Weighted clusters for the spin-1/2 ring-exchange model on the line graph of the sodalite net, J = (1, 1), K = −0.2

Spins 1/2 sit on the infinite line graph of the sodalite net (a site on each of its bonds, with two sites joined if those bonds meet). Its 3D cell has twelve sites (A1 to A12), and A6(1,0,0) is A6 shifted by (1,0,0) cells. Each cell's 36 bonds form two symmetry classes:
class 1, J₁ = 1: A1–A3, A1–A5, A1–A6, A1–A10, A2–A3, A2–A7, A2–A10, A2–A11, A3–A6(1,0,0), A3–A7(0,−1,0), A4–A7, A4–A8, A4–A9, A4–A11, A5–A9(0,−1,0), A5–A10(0,0,1), A5–A12, A6–A8(−1,−1,−1), A6–A12, A7–A8(0,0,−1), A8–A12, A9–A11(−1,0,0), A9–A12, A10–A11(−1,−1,−1) (making a connected net)
class 2, J₂ = 1: A1–A2, A1–A12, A2–A4, A3–A8(0,−1,−1), A3–A10, A4–A12, A5–A6, A5–A11(−1,−1,0), A6–A7(−1,−1,0), A7–A11, A8–A9, A9–A10(0,1,1) (making squares)
H = Σ J Sᵢ·Sⱼ + K Σ R counts each bond once, with K = −0.2 and ħ = 1. Each cell has a term R on the rings A1–A2–A4–A12, A3–A8(0,−1,−1)–A9(0,−1,−1)–A10 and A5–A6–A7(−1,−1,0)–A11(−1,−1,0). It is the cyclic permutation of the four spins plus its inverse. Bound the ground-state energy per site, e.

Bounds are rounded outwards (lower ones down, upper ones up), and a tiny safety margin can shift even round values. Gaps and percentages come from the printed numbers.

Let c₁, c₂ be the means of ⟨S·S⟩ over each class and r that of ⟨R⟩ over the rings. Then e = 2c₁ + c₂ − 0.05 r. One bond has S·S = −3/4, 1/4 at total spin 0, 1, with levels −0.75, 0.25. R lies between −2 and 2. Term by term, e ≥ −3 × 0.75 − (1/4) × 0.4 = −2.3500.

Any state bounds e from above. These repeat a unit along the given cell vectors, perhaps with commuting or disjoint gates on top, so that interval arithmetic can evaluate them on the infinite lattice.
optimized unit | repeated by | e ≤
24 unentangled spins | (1,1,0) (1,0,1) (0,1,1) | −0.35 + 10⁻⁶
one 12-site cluster | (1,0,0) (0,1,0) (0,0,1) | −0.4833
one 12-site cluster joined by two 4-site gates | (1,0,0) (0,1,0) (0,0,1) | −0.5929

For Anderson's cluster bound, spread one cell's total couplings, 24 for c₁, 12 for c₂ and −0.6 for r, over the matching terms in a cluster, to make an operator W. Averaged over its symmetry copies, ⟨W⟩ = 12e in the ground state, so e ≥ λ/12 for its lowest eigenvalue λ. The weights can be tuned, and other terms added with weights that cancel over equivalent places, since neither changes that average. These are six of 49 clusters tried with tuned weights, each the best trade-off of bound and simplicity in its size range, except II, picked as a weaker contrast:
I, A1 with five of its six neighbours and one further site: A1, A2, A3, A10, A12, A5, A4
II, a tetrahedron with four of its twelve neighbours: A1, A2, A3, A10, A4, A12, A8(0,−1,−1), A9(0,−1,−1)
III, A1 with its six neighbours and two further sites: A1, A2, A3, A10, A12, A5, A6, A4, A7
IV, a triangle with seven of its ten neighbours and one further site: A1, A2, A10, A3, A4, A12, A9, A6, A7, A5, A11
V, a class-2 square with its eight neighbours: A1, A2, A4, A12, A3, A5, A6, A7, A8, A9, A10, A11
VI, A1 with its six neighbours and nine further sites: A1, A2, A12, A4, A3, A5, A6, A10, A7, A8, A9, A11, A7(−1,−1,0), A8(0,−1,−1), A9(0,−1,−1), A11(−1,−1,0)

The table has certified lower bounds on e, with the number of free weights in brackets. The gap is from a row's best bound to the best trial state's energy, relative to 0.5804, that state's depth below the infinite-temperature energy −0.0125.
cluster | sites | bonds by class | equal weights | tuned weights | added pair terms | added four-site terms | gap | seconds
I | 7 | 6+5 | −0.8749 | −0.7161 (9) | −0.7078 (15) | −0.6757 (70) | 14% | 0.2
II | 8 | 4+8 | −1.0779 | −0.8084 (2) | none free | −0.7819 (3) | 33% | 0.2
III | 9 | 10+6 | −0.7266 | −0.6467 (14) | −0.6411 (28) | not run | 8.3% | 0.3
IV | 11 | 14+7 | −0.7155 | −0.6383 (10) | −0.6364 (23) | not run | 7.5% | 0.6
V | 12 | 16+8 | −0.7251 | −0.6352 (1) | none free | none free | 7.3% | 0.8
VI | 16 | 16+14 | −0.7909 | −0.6278 (9) | −0.6234 (23) | not run | 5.3% | 28
On VI, tuned weights close 82% of the gap from −0.7909 and added pair terms 2.2%. The 7 sites of I beat the 8 of II by 0.1062.

Number the sites of VI from 1 to 16. Each row's terms share its weight evenly.
for | terms | equal weight | mean in a ground state of that W | tuned weight
c₁ | 1–5, 1–6, 1–7, 1–8 | 6 | −0.224 | 8
c₁ | 2–5, 2–8, 3–6, 3–7 | 6 | −0.170 | 6.67
c₁ | 2–9, 2–12, 3–10, 3–11 | 6 | −0.455 | 5.31
c₁ | 4–9, 4–10, 4–11, 4–12 | 6 | −0.351 | 4.02
c₂ | 1–2, 1–3 | 12/7 | 0.156 | 5.35
c₂ | 2–4, 3–4 | 12/7 | 0.184 | 3.87
c₂ | 5–8, 6–7 | 12/7 | −0.156 | 1.58
c₂ | 5–14, 6–16, 7–13, 8–15 | 24/7 | −0.562 | 0.47
c₂ | 9–12, 10–11 | 12/7 | 0.250 | 0.59
c₂ | 13–16, 14–15 | 12/7 | −0.156 | 0.14
r | 1–2–4–3 | −0.2 | 1.429 | −0.41
r | 5–14–15–8, 6–7–13–16 | −0.4 | 1.409 | −0.19
Equal weights let c₂ be −0.562 on 5–14 but 0.250 on the equivalent 9–12. Tuning gives these two terms the weights 0.12 and 0.30, and both means become −0.218 in a mixture of the tuned W's lowest states. For total Sᶻ = 2, 3, 4, 5, 6, W's lowest levels are −7.5334, −7.5334, −7.5334, −6.3339, −5.4194, and no other sector goes below the least of them. With these rounded weights, interval Cholesky factorization proves W ≥ −7.5335, so e ≥ −0.6278.

That optimum still tells apart operators that the lattice makes equivalent. Added terms equalize the set below, the best of up to four tried, using five of the 14 further free weights.
added terms | mean beforehand | weight
S·S on 1–9, 1–10, 1–11, 1–12 | −0.025 | −0.63
S·S on 1–13, 1–14, 1–15, 1–16 | 0.012 | 1.12
S·S on 2–6, 2–7, 3–5, 3–8 | −0.020 | −0.21
S·S on 2–10, 2–11, 3–9, 3–12 | −0.024 | −0.77
S·S on 2–14, 2–15, 3–13, 3–16 | 0.011 | 0.93
S·S on 4–5, 4–6, 4–7, 4–8 | −0.023 | −0.44
The twelve earlier weights are now 7.81, 6.73, 5.1, 4.36, 4.98, 3.61, 1.94, 0.97, 0.61, −0.11, −0.6, 0. With this rounding, W ≥ −7.4819, so e ≥ −0.6235, a gain of 0.0043. The table's −0.6234 comes from a separate certificate, with all 23 free weights tuned to seven decimals.

The best lower bound is the table's entry for VI with added pair terms, whose certificate isn't printed. So −0.6234 ≤ e ≤ −0.5929, which is 0.2429 to 0.2734 below the unentangled state's −0.35. Diagonalizing 12 sites with periods (1,0,0) (0,1,0) (0,0,1) gives an uncertified −0.6271, which the lower bound rules out for the infinite lattice.
uncertified mean | optimum of cluster VI | best trial state | difference × coefficient in e
c₁ | −0.1216 | −0.0041 | 0.2350
c₂ | −0.3031 | −0.4871 | −0.1840
r | 1.5411 | 1.9535 | −0.0206
The last column adds up to 0.0304, which differs from cluster VI's gap of 0.0305 owing to rounding.

Retuning cluster V, without added terms, at other values of K gives these bounds, beside its uncertified means:
K | e ≥ | c₁ | c₂ | r
−0.8 | −0.9160 | −0.02 | −0.48 | 1.95
−0.6 | −0.8192 | −0.03 | −0.48 | 1.92
−0.4 | −0.7242 | −0.04 | −0.46 | 1.87
0 | −0.5622 | −0.19 | −0.18 | 0.95
0.2 | −0.6034 | −0.16 | −0.20 | −1.65
0.6 | −0.7799 | −0.14 | −0.23 | −1.84
Used as a trial state at another K, the original ground state has energy e + (0.25 r)(K + 0.2), which can't be below that row's bound. Since e ≤ −0.5929, K = 0 gives r ≥ (−0.5622 + 0.5929)/0.05 ≥ 0.614.